Ground-state conditions that use the Hamiltonian: 6 electrons in 6 orbitals of isopropylamine with its C2–H8 bond stretched to 2.20 Å

Isopropylamine (C₃H₉N, SMILES CC(C)N, with its heavy atoms numbered from the left), with its C2–H8 bond stretched from 1.10 to 2.20 Å. Bond lengths in Å: C1–C2 1.53; C2–N 1.46. We keep 6 electrons in 6 localized RHF/6-31G* orbitals, and freeze the other 28. Filled in the mean field: 1 = σ(C2–N), 2 = σ(C1–C2), 3 = σ(C2–H8). Empty: 4 = σ*(C1–C2), 5 = σ*(C2–N), 6 = σ*(C2–H8).

H = Σ h_pq E_pq + ½ Σ (pq|rs)(E_pq E_rs − δ_qr E_ps), where E_pq = a_p†a_q + b_p†b_q, and a and b annihilate up and down electrons. Our bounds are for this finite model, defined by these rounded integrals, with h_pq = h_qp, (pq|rs) = (qp|rs) = (rs|pq) and all others zero. Repulsion integrals under 12 were replaced by their mean field. All energies are in millihartree.
h11 = −2974, h22 = −2832, h33 = −1945, h44 = −1882, h55 = −2018, h66 = −2070, h12 = −149, h13 = −48, h14 = 54, h15 = −218, h16 = −34, h23 = −48, h24 = 302, h25 = −68, h26 = −37, h34 = 39, h35 = −45, h36 = −425, h45 = 27, h46 = 35, h56 = −23
(11|11) = 760, (11|22) = 398, (11|33) = 293, (11|44) = 399, (11|55) = 677, (11|66) = 395, (22|22) = 713, (22|33) = 298, (22|44) = 635, (22|55) = 428, (22|66) = 399, (33|33) = 441, (33|44) = 292, (33|55) = 304, (33|66) = 426, (44|44) = 620, (44|55) = 429, (44|66) = 394, (55|55) = 664, (55|66) = 417, (66|66) = 491
(12|12) = 12, (14|14) = 14, (15|15) = 168, (16|16) = 18, (23|23) = 12, (24|24) = 152, (25|25) = 20, (26|26) = 23, (36|36) = 150, (45|45) = 24, (46|46) = 24, (56|56) = 26
(11|12) = 18, (11|15) = −38, (11|24) = −90, (11|25) = 34, (11|35) = 29, (11|36) = 117, (11|45) = −16, (11|46) = 22, (22|12) = 12, (22|14) = −27, (22|15) = 88, (22|24) = −19, (22|34) = −26, (22|36) = 121, (22|56) = −24, (33|13) = 12, (33|15) = 47, (33|16) = 17, (33|23) = 17, (33|24) = −51, (33|26) = 19, (33|36) = −35, (33|46) = −14, (33|56) = 16, (44|14) = −20, (44|15) = 90, (44|34) = −22, (44|36) = 119, (44|56) = −19, (55|12) = 13, (55|15) = −12, (55|24) = −105, (55|25) = 23, (55|35) = 23, (55|36) = 127, (55|46) = 19, (66|13) = 12, (66|15) = 81, (66|16) = 12, (66|23) = 14, (66|24) = −92, (66|26) = 12, (66|36) = 47
(12|25) = 13, (12|45) = −13, (13|15) = 13, (13|56) = 12, (14|45) = 16, (15|24) = −40, (15|36) = 40, (16|56) = 19, (23|24) = −13, (23|26) = 16, (23|46) = −14, (24|36) = −44, (25|45) = −19, (26|46) = −21, (34|46) = 12, (35|56) = 14

We want to raise a lower bound on the energy E of the lowest singlet by using that it is an eigenstate, and not just any state. The variational 2-RDM (two-electron reduced density matrix) lower bound, or bootstrap, is a semidefinite program. Its unknowns are the one- and two-body moments (expectation values), and it minimizes ⟨H⟩ under conditions that the true state meets. The moments that it finds, the minimizer, need not be those of any state. They can be taken real, and averaged over spin rotations. They obey the sum rules ⟨N⟩ = 6, ⟨E_pq N⟩ = 6⟨E_pq⟩ and ⟨S²⟩ = 0, with ⟨b_p†a_q S₊⟩ = 0 since S₊ = Σ a_p†b_p annihilates a singlet. The usual conditions are ⟨O†O⟩ ≥ 0 for every O that removes two electrons (the P condition), adds two (Q) or moves one (G), and each splits into a singlet and a triplet block by the spin of O. We first tried the removal, attachment and spin-flip conditions below on top of P, Q and G, with thresholds just under the exact ones, but together they closed under 1% of the gap. So, to give them more to do, we start with P alone. At each step we try further conditions, going on to larger ones, up to a limit, if none gains much. We shortlist them by their results, and from that list keep the cheapest that gains at least nine tenths as much as the best.

For orbital 1, say, α1 = a1†a1, β1 = b1†b1, α1′ = 1 − α1, n1 = E11, m1 = 2 − n1, S1 is its spin, and z1, s1 and d1 project on zero, single and double occupation. A configuration lists the number of electrons in each orbital. The upper bound comes from a trial state, here the lowest singlet eigenvector, at −9756.674. Its main configurations, with their weights rounded down, are 222000 90.7%, 220002 6.6%, 022020 0.62%, 202200 0.60%, 221001 0.58%, 211101 0.18%. Numbers are computed in floating point unless they are called proved. Proved bounds are rounded outwards. Unproved energies and gains can be off by 1 in their last digit, as we round them so that they add up. Working uses the printed numbers, an expectation value given without working uses the unrounded moments, and a 0 may be a small number rounded.

If O takes the state into sectors whose energies are all at least E + Δ, then ⟨O†[H, O]⟩ ≥ Δ⟨O†O⟩. With O a combination of single annihilators (removal) or creators (attachment), this is a matrix condition on the two-body moments, as in the extended Koopmans theorem. For spin flips, O is a combination of the a_p†b_q, and we add the same inequality for O†, which cancels the three-body terms.

We need proved thresholds Δ. The trial state proves E ≤ −9756.673, and P, Q and G prove these bounds on the neighbouring sectors, all rounded outwards.
Removing an electron gives a doublet, at least −9406.436. So removal energies are at least −9406.436 − (−9756.673) ≥ 350.
Adding an electron gives a doublet, at least −9570.685. So attachment energies are at least −9570.685 − (−9756.673) ≥ 185.
Flipping a spin gives a triplet, at least −9648.513. So spin-flip energies are at least −9648.513 − (−9756.673) ≥ 108.

Step 1. P alone gives −11708.772, which leaves a gap of 1952.098. We show a few of the moments, rounded, in units of 10⁻³. We mostly pick ones that differ a lot from the trial state's, or that a test below depends on.
moment | meaning | trial state | minimizer
m3 | holes in σ(C2–H8) | 147 | 1962
z1 | σ(C2–N) empty | 7 | −1904
z2 | σ(C1–C2) empty | 7 | −1923
z3 | σ(C2–H8) empty | 69 | 962
m1m2 | holes in σ(C2–N) times holes in σ(C1–C2) | 1 | 6577
S1·S2 | spin correlation of σ(C2–N) and σ(C1–C2) | 0 | −2133
E51 | an electron from σ(C2–N) to σ*(C2–N) | −9 | −400
Against the trial state, the minimizer changes the terms of H that move no electrons by −1716.29. Among the others, it saves most on moving an electron from σ(C2–N) to σ*(C2–N) (−167.58), then two electrons from σ(C2–N) and σ(C1–C2) to σ*(C1–C2) and σ*(C2–N) (−76.98), then an electron from σ(C1–C2) to σ*(C1–C2) (−65.05).
With K = n4 + n5 + n6 electrons excited, ⟨K(K − 1)⟩/⟨K⟩ would be 1 for double excitations alone. It is 1.03 in the trial state and 1.26 in the minimizer, whose excitations come in larger bunches.

The largest Δ at which each condition holds in the trial state is 375 for removal, 200 for attachment and 116 for spin flips, and in the minimizer 798, −323 and −19. That leaves out the eigenvectors of the right-hand side's matrix with eigenvalues under 0.0001.

At each step we search separately for broken removal, attachment and spin-flip inequalities, and reserve up to two numbered tests for them in this step, and up to one in each later step, even if other kinds of test promise more. To find the other numbered tests, we scan thousands of simple inequalities at the minimizer, and pick a few that it breaks, favouring short ones with a large estimated gain.

(1) This tests the energy of adding an electron to σ(C2–H8), with O = a3†. We write out the commutator's largest terms, with the moments as plain numbers, and add the others last.
⟨O†[H, O]⟩ = ⟨−441 z3 − 167 m3 − 146 m2m3 − 146.5 m1m3 + 47 E51m3 + 152 m3n5 − 51 E42m3 + …⟩ = −441(0.9617) − 167(1.9616) − 146(−1.8724) − 146.5(−1.7575) + 47(−0.79) + 152(0.1658) − 51(0.4685) + 32.84 ≈ −223.83
⟨O†O⟩ = ⟨½ m3⟩ = 0.9808
With Δ = 185, ⟨O†[H, O]⟩ − Δ⟨O†O⟩ = −223.83 − 185(0.9808) ≈ −405.28, which is impossible. The trial state gives 21.91.

(2) This tests the energy of flipping a spin in σ(C1–C2), with O = a2†b2.
⟨[O†, [H, O]]⟩ = ⟨−90 E42m1 + 32 S1·S2 + 40 E51E42 − 51 E42m3 + (52/3) E51m2 + 105 E42n5 + 34 E52m1 + …⟩ = −90(−0.8508) + 32(−2.1327) + 40(1.0233) − 51(0.4685) + (52/3)(1.2882) + 105(−0.15) + 34(0.3786) + (−2.47) ≈ 42.35
⟨O†O + OO†⟩ = ⟨m2 − 2 z2⟩ = 2.9231
With Δ = 108, ⟨[O†, [H, O]]⟩ − Δ⟨O†O + OO†⟩ = 42.35 − 108(2.9231) ≈ −273.34, which is impossible. The trial state gives 4.14.

Erdahl's T1 condition is ⟨O†O + OO†⟩ ≥ 0 for any sum O of products of three annihilators. The three-body terms cancel.
(3) This tests a diagonal element of T1 on σ(C2–N) and σ*(C2–N), with u = a1b1a5, writing (u,v) for ⟨u†v + vu†⟩.
(u,u) = ⟨α1β1α5 + α1′β1′α5′⟩ = ⟨α5 + α1′β1′ − α1′α5 − β1′α5⟩ = 42 + (−1904) − 36 − 33 = −1931, which is impossible. The trial state gives 0.5.

Braces limit O to some orbitals. Doublet or quartet limits O to that spin.
A condition's cost is its number of Lagrange multipliers: one for an equation or inequality, and r(r + 1)/2 for each spin block with r rows, which makes 2034 for P, Q and G. Its least eigenvalue is that of its matrix at the current minimizer, in the moments' units, with a row for each distinct product of operators. Its gain is the rise in the bound when we add it and solve again.
To search for good orbitals for a type of condition, we estimate the gains of many choices, solve with up to three of the most promising, and list the best. Other candidates may just take the orbitals of a numbered test. In all we solve with 14 conditions, and list 12.
condition | cost | least eigenvalue | gain
(3) alone | 1 | – | 759.050
(1) alone | 1 | – | 301.228
(2) alone | 1 | – | 302.801
attachment energies ≥ 185 | 21 | – | 335.747
removal energies ≥ 350 | 21 | – | 0.000
(3) for every choice of orbitals | 30 | – | 1108.125
quartet T1 on {1,2,3,4,5} | 55 | −500 | 891.489
triplet Q | 120 | −500 | 898.434
singlet Q | 231 | −1978 | 1729.702
triplet G | 666 | −2978 | 1784.095
spin-flip energies ≥ 108 | 666 | – | 787.988
singlet G | 666 | −5956 | 1933.320
We keep singlet G, and the gap falls to 18.778.

Step 2.
moment | meaning | trial state | minimizer
d5 | σ*(C2–N) doubly occupied | 7 | 18
z3 | σ(C2–H8) empty | 69 | 54
m2m3 | holes in σ(C1–C2) times holes in σ(C2–H8) | 5 | 54
S2·S3 | spin correlation of σ(C1–C2) and σ(C2–H8) | 0 | −19
E51² | a pair from σ(C2–N) to σ*(C2–N) | −165 | −263
⟨K(K − 1)⟩/⟨K⟩ is 1.84, against 1.03 in the trial state.

(4) This tests the energy of flipping a spin in σ(C2–H8), with O = a3†b3.
⟨[O†, [H, O]]⟩ = ⟨400 S3·S6 + 44 E42E63 − 40 E51E63 + 44 E63E24 − 47 E63n6 − 40 E63E15 − 35 E63m3 + …⟩ = 400(−0.0122) + 44(0.0831) − 40(−0.0689) + 44(−0.0345) − 47(−0.0301) − 40(0.0297) − 35(−0.03) + 0.61 ≈ 1.9
⟨O†O + OO†⟩ = ⟨m3 − 2 z3⟩ = 0.0512
With Δ = 108, ⟨[O†, [H, O]]⟩ − Δ⟨O†O + OO†⟩ = 1.9 − 108(0.0512) ≈ −3.63, which is impossible. The trial state gives 3.34. Mixing in 3.63/6.97 ≈ 52% of the trial state would repair it, so alone it can close at most that much of the gap.

(5) The spin of σ*(C2–N) can't pair fully with σ(C2–N) and σ(C2–H8) at once. They have spin j ≤ 1, and its product with a spin ½ is at least −(j + 1)/2. So S5·(S1 + S3) ≥ −s5.
⟨s5 + S1·S5 + S3·S5⟩ = −8 + (−9) + 2 = −15, which is impossible. The trial state gives 1.5.

We can ask that a few orbitals have a positive reduced density matrix, with only the electron numbers and spins that the other orbitals can complete. Its higher moments are new unknowns, shared with any other condition on those orbitals. The stability condition is ⟨[O†, [H, O]]⟩ ≥ 0 for every combination O of the E_pq, which keeps N and S and so can't lower the energy. A density matrix has a row for each allowed state. Higher moments are chosen to make the least eigenvalue as large as possible, even where kept conditions share them.
We solve with 13 conditions, and list 11.
condition | cost | least eigenvalue | gain
(4) alone | 1 | – | 0.249
(5) alone | 1 | – | 3.032
quartet T1 on {2,3,4,6} | 10 | −3.2 | 0.830
attachment energies ≥ 185 | 21 | – | 0.000
removal energies ≥ 350 | 21 | – | 0.000
density matrix of {1,3,5} | 105 | −1.3 | 7.110
triplet Q | 120 | −4.3 | 1.567
singlet Q | 231 | −44 | 10.232
triplet G | 666 | −20 | 12.950
stability condition | 666 | – | 0.000
spin-flip energies ≥ 108 | 666 | – | 0.829
The last addition has cut the gain of attachment energies ≥ 185 from 335.747 to 0.000. We keep triplet G, and the gap falls to 5.828.

Step 3. The unit is now 10⁻⁴.
moment | meaning | trial state | minimizer
z3 | σ(C2–H8) empty | 689 | 685
m2m3 | holes in σ(C1–C2) times holes in σ(C2–H8) | 48 | 259
m3n6 | holes in σ(C2–H8) times electrons in σ*(C2–H8) | 2822 | 2975
S2·S3 | spin correlation of σ(C1–C2) and σ(C2–H8) | −4 | −60
E62² | a pair from σ(C1–C2) to σ*(C2–H8) | −196 | −1000
⟨K(K − 1)⟩/⟨K⟩ is 1.38, against 1.03 in the trial state.

(6) X = α3′ + β3′ − α6 takes integer values, so X(X − 1) ≥ 0.
⟨½X(X − 1)⟩ = ⟨α6 + α3′β3′ − α3′α6 − β3′α6⟩ = 788 + 685 − 764 − 724 = −15, which is impossible. The trial state gives 9.1.

T2 is like T1, but for products of a creator followed by two annihilators.
(7) This tests the amplitude for moving a pair from σ(C2–H8) to σ*(C2–H8) with the T2 operators u = b2†a3a6, v = b3†a2a6, w = b6†a2a6 and x = b6†a2a3.
(u,u) = ⟨β2′α3α6 + β2α3′α6′⟩ = ⟨α3′ − β2′α3′ + β2′α6 − α3′α6⟩ = −3, which is already impossible
(v,v) = ⟨α2β3′α6 + α2′β3α6′⟩ = ⟨α2′ − α2′β3′ − α2′α6 + β3′α6⟩ = 687
(w,w) = ⟨α2α6β6′ + α2′α6′β6⟩ = ⟨α6 − α2′α6 + α2′β6 − α6β6⟩ = 44
(x,x) = ⟨α2α3β6′ + α2′α3′β6⟩ = ⟨1 − α2′ − α3′ − β6 + α2′α3′ + α2′β6 + α3′β6⟩ = 9159
(u,v) = ⟨−a3†b3†b2a2⟩ = 30
(u,w) = ⟨−a3†b6†b2a2⟩ = 66
(u,x) = ⟨a6†b6†b2a2⟩ = −500
(v,w) = ⟨b6†b3α2′ − b6†b3α6⟩ = 151
(v,x) = ⟨−a6†b6†b3a3⟩ = 2526
(w,x) = ⟨a6†a3 − a6†a3α2′ − a6†a3β6⟩ = 510
For O = 4u − 3v − 2w + x, (O,O) = 16(−3) + 9(687) + 4(44) + 9159 − 24(30) − 16(66) + 8(−500) + 12(151) − 6(2526) − 4(510) = −5690, which is impossible. The trial state gives 919.

We solve with 11 conditions, and list 9.
condition | cost | least eigenvalue | gain
(7) alone | 1 | – | 0.552
quartet T1 on {1,3,5,6} | 10 | −4.5 | 0.054
(7) with any coefficients | 10 | −197 | 0.798
density matrix of {3,6} | 15 | −5.4 | 0.134
attachment energies ≥ 185 | 21 | – | 0.000
removal energies ≥ 350 | 21 | – | 0.000
triplet Q | 120 | −5.2 | 0.013
singlet Q | 231 | −265 | 2.792
spin-flip energies ≥ 108 | 666 | – | 0.000
We keep singlet Q, and the gap falls to 3.036.

Step 4. The unit is now 10⁻⁵.
moment | meaning | trial state | minimizer
z2 | σ(C1–C2) empty | 684 | 829
m2m3 | holes in σ(C1–C2) times holes in σ(C2–H8) | 475 | 1423
m2n6 | holes in σ(C1–C2) times electrons in σ*(C2–H8) | 523 | 1472
S2·S6 | spin correlation of σ(C1–C2) and σ*(C2–H8) | 30 | 87
E63² | a pair from σ(C2–H8) to σ*(C2–H8) | −49822 | −50636
Against the trial state, the minimizer changes the terms of H that move no electrons by +4.95. Among the others, it saves most on moving a pair from σ(C2–H8) to σ*(C2–H8) (−1.22), then a pair from σ(C1–C2) to σ*(C1–C2) (−0.96), then two electrons from σ(C1–C2) and σ(C2–H8) to σ*(C1–C2) and σ*(C2–H8) (−0.87).
⟨K(K − 1)⟩/⟨K⟩ is 1.25, against 1.03 in the trial state.

(8) W = 5 S2·S4 − 3 S2·S6 vanishes unless σ(C1–C2) has an unpaired electron. If only orbital 4 has one too, W ≥ −15/4, and if only 6 has, W ≥ −¾. If both have, W is ½ in the quartet and −4 or 3 in the doublets. So W ≥ −4 s2.
⟨4 s2 + 5 S2·S4 − 3 S2·S6⟩ = 4(266) + 5(−203) − 3(87) = −212, which is impossible. The trial state gives 101.

(9) This tests the amplitude for moving two electrons from σ(C2–H8) and σ*(C1–C2) to σ(C1–C2) and σ*(C2–H8) with the T2 operators u = b2†a2a4, v = b2†a2a3 and w = b3†a2a6.
(u,u) = ⟨α2β2′α4 + α2′β2α4′⟩ = ⟨α2′ − α2′β2′ − α2′α4 + β2′α4⟩ = 962 − 829 − 936 + 801 = −2, which is already impossible
(v,v) = ⟨α2β2′α3 + α2′β2α3′⟩ = ⟨β2′ − α2′β2′ + α2′α3′ − β2′α3′⟩ = 962 − 829 + 330 − 381 = 82
(w,w) = ⟨α2β3′α6 + α2′β3α6′⟩ = ⟨α2′ − α2′β3′ − α2′α6 + β3′α6⟩ = 962 − 381 − 339 + 7158 = 7400
(u,v) = ⟨−a4†a3α2′ + a4†a3β2′⟩ = −(−6) + (−59) = −53
(u,w) = ⟨−a6†b2†b3a4⟩ = −771
(v,w) = ⟨−a6†b2†b3a3⟩ = 85
For O = 13u + 3v + w, (O,O) = 169(−2) + 9(82) + 7400 + 78(−53) + 26(−771) + 6(85) = −15870, which is impossible. The trial state gives 5865.

Three sets in braces give the orbitals for each of O's three factors.
We solve with 30 conditions, and list 12. From a long list like this one we also drop some at random, but never the best of all.
condition | cost | least eigenvalue | gain
(9) with any coefficients | 6 | −93 | 0.210
attachment energies ≥ 185 | 21 | – | 0.000
removal energies ≥ 350 | 21 | – | 0.000
density matrix of {2,3,4} | 105 | −18 | 0.366
density matrix of {2,4,6} | 105 | −14 | 0.298
triplet Q | 120 | −37 | 0.033
T1 on {3,6}{2,3,4}{2,4,6} | 181 | −329 | 0.702
T1 on {2,3,4,6} | 220 | −336 | 0.799
density matrices of {1,3,5}, {2,3,4}, {2,4,6} and {3,4,6} | 420 | −18 | 0.786
spin-flip energies ≥ 108 | 666 | – | 0.000
quartet T2 on {2,3,5,6}†{2,4,5,6}{3,4,5,6} | 820 | −296 | 1.133
T1 on {1,2,3,4,6} | 875 | −358 | 1.253
We keep quartet T2 on {2,3,5,6}†{2,4,5,6}{3,4,5,6}, and the gap falls to 1.903.

Step 5.
moment | meaning | trial state | minimizer
m1n5 | holes in σ(C2–N) times electrons in σ*(C2–N) | 2985 | 3279
m1n6 | holes in σ(C2–N) times electrons in σ*(C2–H8) | 423 | 1165
n5n6 | electrons in σ*(C2–N) times electrons in σ*(C2–H8) | 438 | 1139
E21² | a pair from σ(C2–N) to σ(C1–C2) | 213 | 553
E61E53 | electrons from σ(C2–N) to σ*(C2–H8) and from σ(C2–H8) to σ*(C2–N) | 2165 | −1279

(10) This tests the amplitude for moving a pair from σ(C2–N) to σ(C1–C2) with the T1 operators u = a1b1a5, v = a2b2a5 and w = a1b1a6.
(u,u) = ⟨α1β1α5 + α1′β1′α5′⟩ = ⟨α5 + α1′β1′ − α1′α5 − β1′α5⟩ = 917 + 765 − 875 − 765 = 42
(v,v) = ⟨α2β2α5 + α2′β2′α5′⟩ = ⟨α5 + α2′β2′ − α2′α5 − β2′α5⟩ = 917 + 750 − 136 − 146 = 1385
(w,w) = ⟨α1β1α6 + α1′β1′α6′⟩ = ⟨α6 + α1′β1′ − α1′α6 − β1′α6⟩ = 7510 + 765 − 298 − 284 = 7693
(u,v) = ⟨a2†b2†b1a1⟩ = 277
(u,w) = ⟨a6†a5 − a6†a5α1′ − a6†a5β1′⟩ = 478 − (−9) − (−15) = 502
(v,w) = 0
For O = 18u − 3v − w, (O,O) = 324(42) + 9(1385) + 7693 − 108(277) − 36(502) + 6(0) = −14222, which is impossible. The trial state gives 9334.

condition | cost | least eigenvalue | gain
attachment energies ≥ 185 | 21 | – | 0.000
removal energies ≥ 350 | 21 | – | 0.000
triplet Q | 120 | −53 | 0.031
quartet T1 | 210 | −92 | 0.117
density matrices of {1,2,4}, {1,2,5}, {1,3,5} and {1,5,6} | 420 | −8.1 | 0.485
spin-flip energies ≥ 108 | 666 | – | 0.000
density matrix of {1,2,5,6} | 860 | −6.2 | 0.631
T1 on {1,2,3,4,6} | 875 | −116 | 0.386
We keep the density matrix of {1,2,5,6}, and the gap falls to 1.272.

How much does the threshold matter? The least spin-flip energy, from the sectors' lowest eigenvalues, is 116.0. We impose the spin-flip condition with several thresholds, valid or not.
Δ | bound at the start | with our other additions
8 | −11525.404 | −9757.946
108 | −10920.784 | −9757.946
121 | −10905.845 | −9757.444
146 | −10879.877 | −9702.053
216 | −10716.644 | over 100 above the trial state
From Δ = 146 on, a result lies above the trial state's −9756.674. So a threshold that is only guessed can give a false bound.

T2′ extends T2 by letting each of its two squares add its own single annihilators, on any of the same orbitals, to O.
Our five additions cost 3243. Leaving out each addition in turn would lose 53.391, 0.762, 0.471, 0.984 and 0.631. For comparison, P, Q and G leave 3.003 alone, or 0.072 with all of T2′.

For the conditions that we kept, the Lagrange multipliers write H as a constant plus terms with nonnegative expectation values (a sum-of-squares certificate, too long to print). Rounding them and the trial state, checking in exact arithmetic and rounding the result outwards proves −9757.947 ≤ E ≤ −9756.673.
Evaluating the certificate in the trial state shows where the remaining gap is, rounded so as to add up: 0.072 in P, 0.633 in singlet G, 0.173 in triplet G, 0.042 in singlet Q, 0.275 in quartet T2 on {2,3,5,6}†{2,4,5,6}{3,4,5,6} and 0.077 in the density matrix of {1,2,5,6}.